Particular solutions in a convex pentagon

The vertices are A(0, 0), B(4, 0), C(8, 1), D(6, 2) and E(1, 1), anticlockwise. Enclose the lowest eigenvalues of the continuum −∇² with hard walls.

Bounds are rounded outwards (lower ones down, upper ones up), and the relative error ε is rounded up.

In polar coordinates about a corner, with θ = 0 on the next side and continuous across the polygon, write [ν] = J_ν(2.18r) sin νθ. If ν is a multiple of 180°/angle, this vanishes on both adjacent sides. The sum u of the terms below solves −∇²u = 2.18²u exactly, and is fitted to be small on the walls. Every fit starts from an accurate finite-element estimate of the level.

corner | angle | terms | r, θ at (4.2, 0.8) | value there
A | 45° | 0.01[4] | 4.276, 10.8° | −0.00187
B | 165.96° | 1.38[1.085] + 0.5[2.169] + 1.13[3.254] + 0.37[4.338] + 0.19[5.423] | 0.8246, 61.9° | 0.77852
C | 40.60° | −0.29[4.433] | 3.805, 29.6° | 0.01063
D | 142.13° | 0.37[1.266] + 0.33[2.533] − 0.03[3.799] + 0.04[5.066] | 2.163, 22.4° | 0.05380
E | 146.31° | −0.01[1.230] − 0.02[2.461] + 0.19[3.691] − 0.47[4.921] | 3.206, 131.4° | 0.16072

side | u at its midpoint, corner by corner | proved bound on its size along the side
AB | −0.0227 + 0.0507 − 0.0396 = −0.0116 | 0.014
BC | 0.0007 + 0.0862 − 0.0946 = −0.0077 | 0.014
CD | −0.001 − 0.056 + 0.054 = −0.003 | 0.026
DE | −0.002 − 0.079 + 0.078 = −0.003 | 0.026
EA | −0.0266 + 0.0406 − 0.0096 = 0.0044 | 0.0059

On the disc of radius 0.7 about (4.2, 0.8), the angular mean of u is 1.0018 J₀(2.18r), whose square integrates to 1.0018²π×0.7²(J₀² + J₁²), with J₀ = 0.4973 and J₁ = 0.5614 at the rim. So ‖u‖ ≥ 0.932. Then ε = (wall maximum)√area/‖u‖ ≤ 0.026√9/0.932 ≤ 0.084, and Moler–Payne puts a level between 2.18²/(1 ± ε), in [4.38, 5.19]. It is λ₁, since finite elements prove λ₂ ≥ 6.13. Longer sums, with the wavenumber refitted, give:

terms | relative error ε | lower | upper | time
16 | 0.084 | 4.38 | 5.20 | 0.3 s
24 | 0.026 | 4.63 | 4.89 | 0.4 s
32 | 0.00059 | 4.7530 | 4.7587 | 0.6 s
40 | 9.4×10⁻⁵ | 4.75544 | 4.75635 | 0.7 s
48 | 1.4×10⁻⁵ | 4.75582 | 4.75597 | 0.8 s

With one corner left out and all 32 terms placed at the others, ε is 0.062 without B (ν = 1.085), 0.049 without D (ν = 1.266), 0.0042 without E (ν = 1.230), 0.00091 without A (ν = 4) and 0.00055 without C (ν = 4.433).

Higher levels are enclosed in the same way, and numbered by finite-element bounds on their neighbours.

level | the one before ≤ | the next ≥ | ε, 48 terms | enclosure
2 | 4.76 | 7.77 | 2.1×10⁻⁵ | 6.18837 to 6.18864
3 | 6.19 | 9.65 | 0.00026 | 7.8608 to 7.8650
4 | 7.87 | 11.8 | 0.0017 | 9.774 to 9.808